Bose–Hubbard model on the body-centred cubic lattice at fixed chemical potential: moment bootstrap

Each site of the infinite body-centred cubic lattice holds any number of bosons, n = b†b. A site has 8 neighbours.
H = −Σ_⟨ij⟩ (b_i†b_j + h.c.) + 8 Σ n_i(n_i − 1) − 20 Σ n_i.
Bound e, the lowest energy per site over all particle numbers.

Bounds and proved ranges are rounded outwards (lower ends down, upper ends up). Gaps come from the rounded bounds.

For a first lower bound, dropping (b_i − b_j)†(b_i − b_j) ≥ 0 from every bond leaves 8n(n − 1) − 28n on each site. For n = 0, 1, 2, … this convex function starts 0, −28, −40, −36, −16, so e ≥ −40.

Trial states give the upper bounds −32.19 from a mean-field product with ⟨n⟩ = 2.09 and |⟨b⟩| = 1.31; −32.23 from a product of clusters of 4 sites.

The bootstrap works with the moments of a large periodic lattice's ground state, which stays a ground state when averaged over the space group, complex conjugation and the global phase. Let 1 be a neighbour of site 0, and average over the choices. Then
e = −20⟨n⟩ + 8⟨b†²b²⟩ − 8⟨b₀†b₁⟩.
Minimizing this under constraints that the ground state obeys gives a lower bound. For any operators O, the matrix ⟨O†O′⟩ is positive (positivity), and ⟨[H, O]⟩ = 0 (stationarity). As no O can lower the energy, the matrix G(O, O′) = ½⟨O†[H, O′] + O′†[H, O]⟩ is positive too (stability). For example,
G(b, b) = 20⟨n⟩ − 16⟨b†²b²⟩ + 8⟨b₀†b₁⟩
G(b†, b†) = −20 + 12⟨n⟩ + 16⟨b†²b²⟩ − 8⟨b₀†b₁⟩
G(n, n) = 8⟨b₀†b₁⟩
G(b², b²) = 24⟨b†²b²⟩ − 32⟨b†³b³⟩ + 16⟨b₀†²b₀b₁⟩
G(b†b², b†b²) = 4⟨b†²b²⟩ − 28⟨b†³b³⟩ − 16⟨b†⁴b⁴⟩ + 16⟨b₀†²b₀b₁⟩ + 8⟨b₀†³b₀²b₁⟩
G(b†², b†²) = −48 + 96⟨n⟩ + 168⟨b†²b²⟩ + 32⟨b†³b³⟩ − 32⟨b₀†b₁⟩ − 16⟨b₀†²b₀b₁⟩
G(b, b†b²) = 4⟨b†²b²⟩ − 16⟨b†³b³⟩ + 8⟨b₀†²b₀b₁⟩

The first rung is positivity for the operators 1, b₀², b₀³, and b, b† and n on site 0 and its 8 neighbours. Later rungs add stationarity and stability, which grow with the moments in use, and these groups of operators with their adjoints (not counting any that the first rung has):
hops (16 operators): b_i†b_j, n_j on bonds at site 0
cubics (82 operators): b_i, n_i b_i, n_i b_j, b_i†b_j² on the hops' bonds
pairs (33 operators): b_i², b_i b_j there
quartics (49 operators): b_i†²b_i², b_i†²b_i b_j, n_i n_j there
integers: ⟨O†(n₀ − m)(n₀ − m − 1)O′⟩ is positive, for m = 0…3 and O of degree 2 or less
Each dual certificate is checked in interval arithmetic. Its residual is controlled by a priori bounds ⟨b†ᵏbᵏ⟩ ≤ 2.8, 4.9, 6.7, 6.9, … for k = 1, 2, …, which follow from G(bᵏ, bᵏ) ≥ 0.

Each row keeps the earlier constraints. Where there was a choice, the first column shows the gap that each candidate would leave, and the best was taken. Gaps to −32.23 are relative to the size of the best trial state's hopping energy, which is 13.7.
gap if added | added | moments | largest matrix | e ≥ | gap | seconds (other candidates excluded)
– | first rung | 11 | 10 | −40.51 | 60% | 0.03
– | stationarity and stability | 18 | 10 | −40.51 | 60% | 0.04
hops 12%, cubics 22%, pairs 60%, quartics 38%, integers 57% | hops | 87 | 26 | −33.81 | 12% | 0.1
cubics 7.4%, pairs 8.3%, quartics 5.8%, integers 12% | quartics | 215 | 75 | −33.03 | 5.8% | 0.7
cubics 4.7%, pairs 5.8%, integers 5.4% | cubics | 611 | 75 | −32.88 | 4.7% | 3
pairs 4.7%, integers 4.7% | pairs | 611 | 75 | −32.88 | 4.7% | 3
– | integers | 611 | 75 | −32.87 | 4.7% | 5
The last rung has 36 stationarity equations. Its gap is 8.8% without stability, 7.4%* without quartics, 6.4% without hops, 5.4% without cubics and still 4.7% without any one of stationarity, pairs or integers. An asterisk means that the solver stalled short of the optimum, and the entry is the best that was certified with those constraints or some of them.

Some optimal moments of the first and last rungs follow. They are uncertified, and quantities at an optimum use their unrounded values. Extremizing a moment on the last rung, with the energy held below the best trial state's, proves a range for it. A dash marks a first-rung moment that isn't in e, or a range that wasn't calculated.
moment | first rung | last rung | proved range
⟨n⟩ | 2.25 | 2.10 | 1.97 to 2.21
⟨b†²b²⟩ | 2.81 | 2.90 | 2.44 to 3.22
⟨b₀†b₁⟩ | 2.25 | 1.74 | 1.52 to 1.84
⟨n₀n₁⟩ | – | 4.355 | –
⟨b†³b³⟩ | – | 2.229 | –
At the last optimum, G(b, b†b²)² ≤ G(b, b) G(b†b², b†b²) reads 0.0629² ≤ 9.69 × 5.96. The bounds leave open whether the density is exactly 2. In all, −32.87 ≤ e ≤ −32.23. Fitted to the last rung's moments, the operator A ≈ b₀ + 1.29n₀b₀ − 0.22 Σ_j b_j + 0.046n₀ Σ_j b_j − 0.16 Σ_j n_j b_j has ⟨A†A⟩ = 0.012 before rounding, against 2.1 for its first term alone, so its square is a nearly tight constraint.

With stationarity, stability, hops, quartics and cubics added, at other chemical potentials:
coefficient of Σ n | e ≥ | trial state's e | ⟨n⟩
−12 | −18.11 | −17.55 | 1.43 to 1.71
−16 | −24.98 | −24.37 | 1.70 to 1.97
−24 | −41.81 | −41.13 | 2.22 to 2.47
−28 | −51.76 | −51.04 | 2.48 to 2.73